Ground-state energy in 4 dimensions of matter with the softened repulsion 1/(r² + 0.25)⁴

Identical classical particles lie in 4 dimensions at mean density 1, with the pair energy v(r) = 1/(r² + 0.25)⁴. Bound e₀, the infimum of the energy per particle e over all periodic configurations, with any cell and any number of particles in it.

Bounds are rounded outwards (lower ones down, upper ones up). Gaps come from the printed bounds, and shares of the slack are rounded so that they add up.

The potential is a mixture of Gaussians, v = ∫ exp(−τr²) dμ with dμ = τ³ exp(−0.25τ) dτ/Γ(4). Each is positive and has a positive transform, so it contributes at least the larger of 0 and [(π/τ)² − 1]/2. So split v at τ = π into the narrow part s and the wide part w, with ŵ(k) = ∫₀^π (π/τ)² exp(−π²k²/τ) dμ. Poisson summation gives
e = b + ½ Σ n s(r) + ½ Σ m ŵ(k),
where n is the mean number of partners at distance r, m ≥ 0 is the Bragg intensity at |k| > 0 (1 for each reciprocal vector of a lattice), and transforms use exp(−2πik·x). Both sums are nonnegative, as in Onsager's argument, so e₀ ≥ b = [ŵ(0) − w(0)]/2 ≈ (4.89451 − 2.18398)/2, which rounds down to 1.35526.

Crystals, with both sums taken over all shells and their tails bounded:
crystal | first two r (n) | ½ Σ n s | first two k (m) | ½ Σ m ŵ | e, at most
D₄ | 1.189 (24), 1.682 (24) | 0.3685 | 1.189 (24), 1.682 (24) | 0.1629 | 1.8867
A₄ | 1.156 (20), 1.636 (30) | 0.4240 | 1.094 (10), 1.34 (20) | 0.1849 | 1.9642
A₄* | 1.094 (10), 1.34 (20) | 0.45082 | 1.156 (20), 1.636 (30) | 0.18075 | 1.9869
ℤ⁴ | 1 (8), 1.414 (24) | 0.7717 | 1 (8), 1.414 (24) | 0.2709 | 2.3979

The sums can't both be small. For any radial Schwartz function g, Σ n g(r) − Σ m ĝ(k) = ĝ(0) − g(0), so g ≤ s and ĝ ≥ −ŵ give Cohn and Kumar's bound e₀ ≥ b + [ĝ(0) − g(0)]/2. One shell, the same in r and k, satisfies this identity for every cubic in x = πr² times e⁻ˣ if x² − 6x + 6 = 0 and n = m = eˣ/(x − 1). The larger root is x = 4.732, so r = 1.2273 and n = 30.42. A cubic can thus gain at most (30.42/2)(0.02099 + 0.009648), which rounds up to 0.467. With x = πr² and y = πk², the transform takes x, x², x³ times e⁻ˣ to 2 − y, 6 − 6y + y², 24 − 36y + 12y² − y³ times e⁻ʸ. So
g = (0.508 + 0.259x + 0.285x² − 0.0542x³) e⁻ˣ has
ĝ = (1.4352 − 0.0178y − 0.3654y² + 0.0542y³) e⁻ʸ.
Interval arithmetic proves both inequalities for this pair, which gains 0.4636: e₀ ≥ 1.818.

Optimized polynomials, verified in the same way. Gaps are relative to the upper bound. The shells (uncertified) are the first with a weight over 0.001 in the relaxed optimum, the cheapest n, m ≥ 0 that obey Poisson's formula to that degree. No configuration need have them.
degree | r (n) | k (m) | lower bound | gap | seconds
3 | 1.227 (30.4) | 1.227 (30.4) | 1.8213 | 3.5% | 0.1
7 | 1.207 (26.9), 1.938 (101) | 1.206 (26.9), 1.938 (101) | 1.8580 | 1.5% | 0.2
11 | 1.204 (26.5), 1.904 (83.1) | 1.204 (26.5), 1.904 (83.1) | 1.8615 | 1.3% | 0.3
19 | 1.204 (26.4), 1.891 (76.1) | 1.204 (26.4), 1.891 (76.1) | 1.8626 | 1.3% | 0.3
31 | 1.204 (26.4), 1.89 (75.7) | 1.204 (26.4), 1.89 (75.7) | 1.8627 | 1.3% | 0.9
So 1.8627 ≤ e₀ ≤ 1.8867.

On the D₄ crystal, the slack n (s − g)/2 or m (ŵ + ĝ)/2 of the last g is shared as 5.6% at r = 1.189, 40.3% at r = 1.682, 6.7% at r = 2.06, 3.8% at k = 1.189, 36.3% at k = 1.682, 6.5% at k = 2.06 and 0.8% farther out.

With the g of degree 31, Σ n (s − g) is at most twice the gap of 0.0240 in any configuration at least as good as the best crystal here. For r ≤ 0.95, s − g ≥ 0.14, so a particle averages at most 0.35 partners there, where an ideal gas has 4.0.